A sum of squares for two coupled anharmonic coordinates

(a) A particle in two dimensions has H = −∇² + V with V = 2x⁴ + 2x³y + y⁴/2 − 4x² + 9y² (ħ²/2m = 1). E₀ is its lowest energy. Enclose E₀ between a sum of squares and a Gaussian.
(b) As in (a), with V = 2x⁴ + 2x³y + 2y⁴ − 4x² + 9y².
(c) As in (a), with V = 2x⁴ + 2x³y + 9y⁴ − 4x² + 9y².

Bounds are rounded outwards (lower ones down, upper ones up). Gaps and percentages come from the rounded numbers as printed.

(a) For any real vector field W, H = ΣAᵢ†Aᵢ + U with Aᵢ = ∂ᵢ + Wᵢ and U = V + div W − |W|². So E₀ ≥ min U.

W = (x, y) has div W = 2 and |W|² = x² + y², so
  U = 2x⁴ + 2x³y + y⁴/2 − 5x² + 8y² + 2
    = 2(x² + xy/2 − y²/4 − 21/16)² + (3/8)(2xy/3 + y² + 1/4)² + x²y²/3 + (1/4)(x + 5y)² + y²/4 − 47/32
and E₀ ≥ −47/32 > −1.47.

W = (x/2, 2y) has div W = 5/2 and |W|² = x²/4 + 4y², so
  U = 2x⁴ + 2x³y + y⁴/2 − 17x²/4 + 5y² + 5/2
    = 2(x² + xy/2 − y²/4 − 9/8)² + (3/8)(2xy/3 + y² − 1/6)² + (1/3)(xy + 1/2)² + (1/4)(x + 4y)² − 1/8
and E₀ ≥ −1/8 > −0.13.

W = (x/2 + y/3, x/3 + 17y/6) has div W = 10/3 and |W|² = 13x²/36 + 20xy/9 + 293y²/36, so
  U = 2x⁴ + 2x³y + y⁴/2 − 157x²/36 − 20xy/9 + 31y²/36 + 10/3
    = 2(x² + xy/2 − y²/4 − 157/144)² + (3/8)(2xy/3 + y² − 11/36)² + (1/3)(xy + 1/6)² + 2363/2592
and E₀ ≥ 2363/2592 > 0.91.

Upper bound. Let ψ² be Gaussian with covariance C = [[α, κ], [κ, β]] and mean 0, so that its kinetic energy is tr C⁻¹/4. Here ⟨V⟩ = 6α² + 6ακ + 3β²/2 − 4α + 9β. With α = 2/5, β = 1/5 and κ = 0, E₀ ≤ (5/8 + 5/4) + (24/25 + 3/50 − 8/5 + 9/5) = 619/200 < 3.10.

So 0.91 ≤ E₀ ≤ 3.10, a gap of 46% of the zero-point energy (4.81). Numerically (uncertified) E₀ ≈ 2.683. On the same scale the lower bounds −1.47, −0.13 and 0.91 miss it by 86%, 58% and 37%, and the upper by 8.7%.

(b) W = (x, y) has div W = 2 and |W|² = x² + y², so
  U = 2x⁴ + 2x³y + 2y⁴ − 5x² + 8y² + 2
    = 2(x² + xy/2 − y²/2 − 21/16)² + (3/2)(xy/3 + y² + 1/8)² + (4/3)(xy + 3/16)² + (1/4)(x + 4y)² + y² − 97/64
and E₀ ≥ −97/64 > −1.52.

W = (x/2, 5y/2) has div W = 3 and |W|² = x²/4 + 25y²/4, so
  U = 2x⁴ + 2x³y + 2y⁴ − 17x²/4 + 11y²/4 + 3
    = 2(x² + xy/2 − y²/4 − 19/16)² + (15/8)(2xy/15 + y² − 7/60)² + (7/15)(xy + 13/28)² + (1/2)(x + 2y)² + 3/56
and E₀ ≥ 3/56 > 0.05.

W = (x/3 + y/3, x/3 + 3y) has div W = 10/3 and |W|² = 2x²/9 + 20xy/9 + 82y²/9, so
  U = 2x⁴ + 2x³y + 2y⁴ − 38x²/9 − 20xy/9 − y²/9 + 10/3
    = 2(x² + xy/2 − y²/4 − 19/18)² + (15/8)(2xy/15 + y² − 14/45)² + (7/15)(xy + 1/21)² + 523/567
and E₀ ≥ 523/567 > 0.92.

Upper bound. Here ⟨V⟩ = 6α² + 6ακ + 6β² − 4α + 9β. With α = 1/2, β = 1/6 and κ = 0, E₀ ≤ (1/2 + 3/2) + (3/2 + 1/6 − 2 + 3/2) = 19/6 < 3.17.

So 0.92 ≤ E₀ ≤ 3.17, a gap of 46% of the zero-point energy (4.93). Numerically (uncertified) E₀ ≈ 2.804. On the same scale the lower bounds −1.52, 0.05 and 0.92 miss it by 88%, 56% and 38%, and the upper by 7.4%.

(c) W = (x, y) has div W = 2 and |W|² = x² + y², so
  U = 2x⁴ + 2x³y + 9y⁴ − 5x² + 8y² + 2
    = 2(x² + xy/2 − 5y²/6 − 4/3)² + (137/18)(15xy/137 + y² − 1/137)² + (1127/411)(xy + 79/322)² + (1/3)(x + 2y)² + 7y²/3 − 475/276
and E₀ ≥ −475/276 > −1.73.

W = (0, 3y) has div W = 3 and |W|² = 9y², so
  U = 2x⁴ + 2x³y + 9y⁴ − 4x² + 3
    = 2(x² + xy/2 − y²/4 − 9/8)² + (71/8)(2xy/71 + y² − 25/142)² + (35/71)(xy + 12/35)² + (1/2)(x + 2y)² + 19/140
and E₀ ≥ 19/140 > 0.13.

W = (x/2 + y/4, x/4 + 7y/2) has div W = 4 and |W|² = 5x²/16 + 2xy + 197y²/16, so
  U = 2x⁴ + 2x³y + 9y⁴ − 69x²/16 − 2xy − 53y²/16 + 4
    = 2(x² + xy/2 − y²/4 − 69/64)² + (71/8)(2xy/71 + y² − 281/1136)² + (35/71)(xy + 159/560)² + 9789/8960
and E₀ ≥ 9789/8960 > 1.09.

Upper bound. Here ⟨V⟩ = 6α² + 6ακ + 27β² − 4α + 9β. With α = 1/2, β = 1/8 and κ = −1/20, E₀ ≤ (25/48 + 25/12) + (3/2 − 3/20 + 27/64 − 2 + 9/8) = 3361/960 < 3.51.

So 1.09 ≤ E₀ ≤ 3.51, a gap of 45% of the zero-point energy (5.34). Numerically (uncertified) E₀ ≈ 3.214. On the same scale the lower bounds −1.73, 0.13 and 1.09 miss it by 93%, 58% and 40%, and the upper by 5.5%.